Ground-state bootstrap of a soft mode with three components

On the whole of ℝ³, with ħ = 1, H = ½(p_x² + p_y² + p_z²) + V and
  V = −0.25(x² + y² + z²) + 0.5(x² + y² + z²)² − 0.25x + 0.25xyz.
Bound the ground energy E₀ on both sides.

Bounds, including derived ones, are rounded outwards (lower ones down, upper ones up). Widths, growth factors and percentages come from the printed numbers, and keep two significant digits.

Expanded, V = 0.5x⁴ + x²y² + x²z² + 0.5y⁴ + y²z² + 0.5z⁴ + 0.25xyz − 0.25x² − 0.25y² − 0.25z² − 0.25x. The ground state is invariant under (y, z) → (−y, −z) and (y, z) → (z, y). The partial derivatives of V are
  V_x = 2x³ + 2xy² + 2xz² + 0.25yz − 0.5x − 0.25
  V_y = 2x²y + 2y³ + 2yz² + 0.25xz − 0.5y
  V_z = 2x²z + 2y²z + 2z³ + 0.25xy − 0.5z
Stationarity, ⟨[H, O]⟩ = 0, gives
  O = xp_x: ⟨p_x²⟩ = 2⟨x⁴⟩ + 2⟨x²y²⟩ + 2⟨x²z²⟩ + 0.25⟨xyz⟩ − 0.5⟨x²⟩ − 0.25⟨x⟩
  O = yp_y: ⟨p_y²⟩ = 2⟨x²y²⟩ + 2⟨y⁴⟩ + 2⟨y²z²⟩ + 0.25⟨xyz⟩ − 0.5⟨y²⟩
  O = p_x: 2⟨x³⟩ + 2⟨xy²⟩ + 2⟨xz²⟩ + 0.25⟨yz⟩ − 0.5⟨x⟩ − 0.25 = 0
So E₀ = ⟨ε⟩, with ε = 1.5x⁴ + 3x²y² + 3x²z² + 1.5y⁴ + 3y²z² + 1.5z⁴ + 0.625xyz − 0.5x² − 0.5y² − 0.5z² − 0.375x.

Every state has ⟨O†O⟩ ≥ 0, and the ground state also has ⟨O†[H, O]⟩ ≥ 0, as O cannot lower its energy. For O = ∂_x + W, with a polynomial W, these are ⟨P⟩ ≥ 0 and ⟨N⟩ ≥ 0, where
  P = xV_x + W² − W_x, N = ½V_xx − 2WV_x + 0.5|∇W|², and likewise in the other variables.

From below:
  O = ∂_x − 0.2 + 1.3x + 0.1x² + 0.1y² + 0.1yz + 0.1z²: P₁ = 2.01x⁴ + 2.02x²y² + 0.02x²yz + 2.02x²z² + 0.01y⁴ + 0.02y³z + 0.03y²z² + 0.02yz³ + 0.01z⁴ + 0.26x³ + 0.26xy² + 0.51xyz + 0.26xz² + 1.15x² − 0.04y² − 0.04yz − 0.04z² − 0.97x − 1.26
  O = ∂_y + 1.3y + 0.1xz: P₂ = 2x²y² + 0.01x²z² + 2y⁴ + 2y²z² + 0.51xyz + 1.19y² − 1.3
  O = ∂_z + 1.3z + 0.1xy: P₃ = 0.01x²y² + 2x²z² + 2y²z² + 2z⁴ + 0.51xyz + 1.19z² − 1.3
  ε − 0.5P₁ − 0.5P₂ − 0.5P₃ = 0.495x⁴ + 0.985x²y² − 0.01x²yz + 0.985x²z² + 0.495y⁴ − 0.01y³z + 0.985y²z² − 0.01yz³ + 0.495z⁴ − 0.13x³ − 0.13xy² − 0.14xyz − 0.13xz² − 1.075x² − 1.075y² + 0.02yz − 1.075z² + 0.11x + 1.93
This equals 1.27 + Σ vᵀGv, where the positive pivots of G's Gaussian elimination show that it is a sum of squares:
  v = (z², yz, y², x², x, 1), G = [0.495, −0.005, 0.46, 0.463, −0.065, −0.5375; −0.005, 0.065, −0.005, −0.005, −0.025, 0.01; 0.46, −0.005, 0.495, 0.4925, −0.065, −0.5565; 0.463, −0.005, 0.4925, 0.495, −0.065, −0.56; −0.065, −0.025, −0.065, −0.065, 0.045, 0.055; −0.5375, 0.01, −0.5565, −0.56, 0.055, 0.66], pivots ≈ 0.50, 0.065, 0.068, 0.0046, 0.026, 0.011
  v = (xz, y), G = [0.059, −0.045; −0.045, 0.038], pivots ≈ 0.059, 0.0037
Hence E₀ ≥ 1.27.

From above:
  O = ∂_x + 2.1x: N₄ = −8.4x⁴ − 8.4x²y² − 8.4x²z² − 1.05xyz + 5.1x² + y² + z² + 1.05x + 1.955
  O = ∂_y + 2.1y: N₅ = −8.4x²y² − 8.4y⁴ − 8.4y²z² − 1.05xyz + x² + 5.1y² + z² + 1.955
  O = ∂_z + 2.1z: N₆ = −8.4x²z² − 8.4y²z² − 8.4z⁴ − 1.05xyz + x² + y² + 5.1z² + 1.955
  −ε − 0.23N₄ − 0.23N₅ − 0.23N₆ − 0.06V_x = 0.432x⁴ + 0.864x²y² + 0.864x²z² + 0.432y⁴ + 0.864y²z² + 0.432z⁴ − 0.12x³ − 0.12xy² + 0.0995xyz − 0.12xz² − 1.133x² − 1.133y² − 0.015yz − 1.133z² + 0.1635x − 1.33395
This equals −2.14 + Σ vᵀGv:
  v = (z², yz, y², x², x, 1), G = [0.432, 0, 0.381, 0.4171, −0.06, −0.5665; 0, 0.102, 0, 0.00603, 0.04975, −0.0075; 0.381, 0, 0.432, 0.4171, −0.06, −0.5665; 0.4171, 0.00603, 0.4171, 0.432, −0.06, −0.584; −0.06, 0.04975, −0.06, −0.06, 0.035, 0.08175; −0.5665, −0.0075, −0.5665, −0.584, 0.08175, 0.80605], pivots ≈ 0.43, 0.10, 0.096, 0.0037, 0.0014, 0.014
  v = (xz, xy), G = [0.0298, −0.00603; −0.00603, 0.0298], pivots ≈ 0.030, 0.029
Hence E₀ ≤ 2.14.

Give weight 1 to x, y and z and weight 2 to each momentum. Both conditions, for all O up to a total weight, and stationarity, for products of two such O, form a semidefinite program in the moments. Its least and greatest ⟨H⟩ bound E₀, and its duals are checked exactly. The width between the bounds is relative to the zero-point energy, E₀ − min V ≈ 1.83.

constraints | free moments | lower | upper | width | seconds
⟨V⟩ with position moments only | 13 | −0.1791 | none | — | 0.04
weight 2, without ⟨O†[H, O]⟩ ≥ 0 | 12 | 1.34 | none | — | 0.05
weight 2 (13 operators) | 15 | 1.34 | 2.10 | 0.42 | 0.07
weight 3 (32 operators) | 41 | 1.6503 | 1.702 | 0.028 | 0.2
weight 4 (71 operators) | 80 | 1.6536217 | 1.65407 | 2.4×10⁻⁴ | 1
weight 5 (140 operators) | 159 | 1.65363139 | 1.65363174 | 1.9×10⁻⁷ | 11

Trial states give E₀ ≤ 1.667 (Hartree product) and E₀ ≤ 1.65363142 (24 oscillator states a variable). The bootstrap's upper bound passes the first at weight 4.

With constraints left out at weight 4, each bound's distance from the opposite end of the best interval, [1.65363139, 1.65363142], grows by the factor in brackets:

restriction | lower | upper
momenta appear in no product | 1.641 (×1300) | 2.08 (×970)
no product of two momenta | 1.65349 (×15) | 1.65445 (×1.9)
no O above weight 2 mixes three variables | 1.653613 (×1.9) | 1.65444 (×1.8)
⟨O†O⟩ only without momenta | 1.29 (×37000) | 1.683 (×67)
no O of weight 4 acts on x | 1.6524 (×130) | 1.680 (×60)

The same constraints bound other means. The further columns are uncertified.

mean of | certified at weight 4 | a loose optimum at weight 2, without ⟨O†[H, O]⟩ ≥ 0 | Hartree product state
x | [0.10317, 0.10346] | 0.077 | 0.10
x² | [0.32955, 0.32989] | 0.38 | 0.33
y² | [0.32030, 0.32063] | 0.38 | 0.32
x²y² | [0.09758, 0.09782] | 0.14 | 0.10
yz | [−0.00122, −0.00111] | −0.0020 | 0 within 10⁻⁴
x⁴ | [0.30033, 0.30081] | 0.15 | 0.29
p_x² | [0.80054, 0.80078] | 0.67 | 0.80

The covariance of x² and y² is in [−0.00820, −0.00773], so they are anticorrelated. A Gaussian with variances 0.31, 0.31 and 0.31, centred at (0.1, 0, 0), gives E₀ ≤ 1.6860, above the best upper bound by 1.8% of the zero-point energy. The harmonic approximation min V + ½Σω, with min V ≈ −0.179 and ω ≈ 0.46, 0.74, 1.46, gives 1.151, which is provably too low.